Electron capture from B⁴⁺ (n = 2) into O⁷⁺ (n = 3)

An electron in ℝ³ has H = −½Δ − 8/r_A − 5/r_B in atomic units, with A and B fixed R apart. In ξ = (r_A+r_B)/R and η = (r_B−r_A)/R, the level 3dπ of OB¹²⁺ has axial angular momentum m = 1, no node in ξ and one node in η, and 4fπ has one more in η (the names are those of the united atom). How close do their energies E come for 4.5 ≤ R ≤ 7?

Bounds are rounded outwards (lower ones down, upper ones up). Percentages and the tables' bounds on the gap come from the printed numbers.

A's n = 3 parabolic state with n₁ = 0, n₂ = 1 has E ≈ −32/9 − 5/R − 45/(16R²) + 45/(64R³), and B's n = 2 state with n₂ = 0 has E ≈ −25/8 − 8/R + 48/(25R³). To order 1/R these uncertified curves meet at 3/(31/72) = 6.97, and with all their terms at 5.75. Their combinations have 1 + 0 = 1 or 2 nodes in η.

With E = −2p²/R², 2r_Ar_B(H−E) is the sum of X = −∂(ξ²−1)∂ + 1/(ξ²−1) + p²(ξ²−1) − 13Rξ on ξ > 1 and Y = −∂(1−η²)∂ + 1/(1−η²) + p²(1−η²) − 3Rη on |η| < 1. Both levels use X's lowest eigenvalue α, with Y's second or third β. Those never coincide, so 3dπ and 4fπ can't cross. As α + β grows with p and vanishes at a level, the level is above a trial energy exactly when α + β > 0 there. On Laguerre and Legendre series, X and Y are diagonal plus a sum of squares. Dropping the squares beyond a cut gives exact floors under α and β, and zeroing the coefficients beyond it gives ceilings.
At R = 5.81 and p = 8.715, 3dπ has α ≤ −47.816 and β ≤ 47.811, so α + β ≤ −0.005, and 4fπ has α ≥ −47.817 and β ≥ 47.838, so α + β ≥ 0.021. In Y, 75.95(1−η²) − 17.43η crests at η = −0.11 with the value 77.0, 29.2 above 3dπ's β ≈ 47.8, so the electron has to tunnel from B to A.

At 5.81, cuts at N Laguerre and L Legendre terms give:
N | L | 3dπ | 4fπ | apart by at least | time
2 | 6 | [−6.63, −4.46] | [−6.54, −4.07] | overlap | 10 ms
2 | 8 | [−5.15, −4.49] | [−4.55, −4.42] | overlap | 10 ms
2 | 10 | [−4.549, −4.499] | [−4.506, −4.493] | overlap | 10 ms
2 | 12 | [−4.5060, −4.5001] | [−4.5035, −4.4974] | overlap | 10 ms
3 | 12 | [−4.50138, −4.50056] | [−4.49850, −4.49787] | 0.00206 | 10 ms
3 | 14 | [−4.50064, −4.50061] | [−4.49797, −4.49794] | 0.00264 | 10 ms

From 4.5 to 7 the two trade places. The last column has each one's probability (uncertified) of being on B's side of the crest in Y's potential.
R | 3dπ | 4fπ | gap ≤ | on B
4.5 | [−4.905, −4.904] | [−4.807, −4.806] | 0.099 | 0.96, 0.04
5.7 | [−4.5262, −4.5261] | [−4.5190, −4.5189] | 0.0073 | 0.94, 0.06
5.78 | [−4.5072, −4.5071] | [−4.5040, −4.5039] | 0.0033 | 0.74, 0.26
5.81 | [−4.500622, −4.500621] | [−4.497947, −4.497946] | 0.00268 | 0.46, 0.54
5.84 | [−4.4947, −4.4946] | [−4.4916, −4.4915] | 0.0032 | 0.19, 0.81
5.9 | [−4.4839, −4.4838] | [−4.4780, −4.4779] | 0.0060 | 0.04, 0.96
7 | [−4.327, −4.326] | [−4.266, −4.265] | 0.062 | <0.01, >0.99

A table says nothing between its rows, but the product RE falls as R grows, by the virial theorem. So on a stretch [x, y] the gap is at least (y × 4fπ's floor at y − x × 3dπ's ceiling at x)/y. For instance,
on [6.905, 7], (6.905×4.338 − 7×4.266)/7 ≥ 0.0131;
on [6.818, 6.905], (6.818×4.348 − 6.905×4.282)/6.905 ≥ 0.0112;
on [6.738, 6.818], (6.738×4.359 − 6.818×4.296)/6.818 ≥ 0.0118;
on [5.8105, 5.8121], (5.8105×4.5005 − 5.8121×4.4976)/5.8121 ≥ 0.00166;
on [5.8089, 5.8105], (5.8089×4.5008 − 5.8105×4.4979)/5.8105 ≥ 0.00166;
on [5.8073, 5.8089], (5.8073×4.5011 − 5.8089×4.4982)/5.8089 ≥ 0.00166;
on [4.572, 4.669], (4.572×4.875 − 4.669×4.757)/4.669 ≥ 0.0167;
on [4.5, 4.572], (4.5×4.904 − 4.572×4.785)/4.572 ≥ 0.0417.
133 stretches prove a gap of at least 0.00150, 275 stretches (5.1 s) prove 0.00250, and 487 stretches (9.0 s) prove 0.00263. So the least gap is in [0.00263, 0.00268], which fixes it to 1.9%; its top end is 0.086% of B⁴⁺'s n = 2 binding energy.

The slopes of the two series differ by 3/R² − 5.63/R³ − 3.65/R⁴ = 0.0570 at R = 5.81. With that, Landau–Zener theory (no bound) gives even odds of capture in one passage at the radial speed π(0.00268)²/(2 ln 2 × 0.0570) = 0.00029.